The saturation field of the spin-½ Heisenberg J₂–J₃ chain

Each site n ∈ ℤ has a spin Sₙ of length ½ (ħ = 1), and

H = H₀ − h Sᶻ_total, with H₀ = Σₙ [Sₙ·Sₙ₊₂ − 2 Sₙ·Sₙ₊₃].

Bracket h_sat, the least h at which the polarized state is a ground state.

Bounds are rounded outwards (lower ones down, upper ones up), sometimes with a tiny safety margin, but values after ≈ are rounded to the nearest.

The polarized state has ⟨H₀⟩ = 1/4 − 2 × 1/4 = −0.25 per site. A magnon (one spin lowered by a step) of momentum k costs h + T(k), with T(k) = 1 + cos 2k − 2 cos 3k.

With u = cos k, h + T = h − 8u³ + 2u² + 6u. This is h at k = 0 and h + 4 at k = π. Over all k, the largest root in h occurs at k ≈ 0.639π. Below it a magnon lowers the energy, so h_sat ≥ h₁ ≈ 1.57465.

For each spin let ν = ½ − Sᶻ and β = S⁺. Then, summing the quadratic form over sites, H = const + β†(h + T)β + V, with

V = Σₙ [νₙνₙ₊₂ − 2 νₙνₙ₊₃].

Magnons attract through νₙνₙ₊₃, so h₁ might not suffice.

From above, H is the sum of the translates of

K = (1/2) (S₁·S₃ + S₂·S₄) − 2 S₁·S₄ − h[(1/4) (Sᶻ₁ + Sᶻ₂ + Sᶻ₃ + Sᶻ₄)],

whose polarized state lies below all its states with 1, 2, 3 and 4 magnons beyond h ≈ 2.00000, 1.646, 0.667 and 0.000, so h_sat ≤ 2.00001. Adding to K the best terms that cancel between translates gives 1.57466.

So 1.57465 ≤ h_sat ≤ 1.57466, which is within 0.00001 of h₁. The upper bound comes from K with the best terms added, by a separate certificate that is not printed.

With coupling g on Sₙ·Sₙ₊₃, the cluster S₁…S₆ confirms each h₁ as h_sat to 0.00001:

g | h₁ | reached at
−0.5 | (46 + 13√13)/54 ≈ 1.7199 | k ≈ 0.586π
−1 | (25 + 20√10)/54 ≈ 1.6342 | k ≈ 0.617π
−3 | 1.5516 | k ≈ 0.648π
−4 | 1.5394 | k ≈ 0.652π
−6 | 1.5268 | k ≈ 0.657π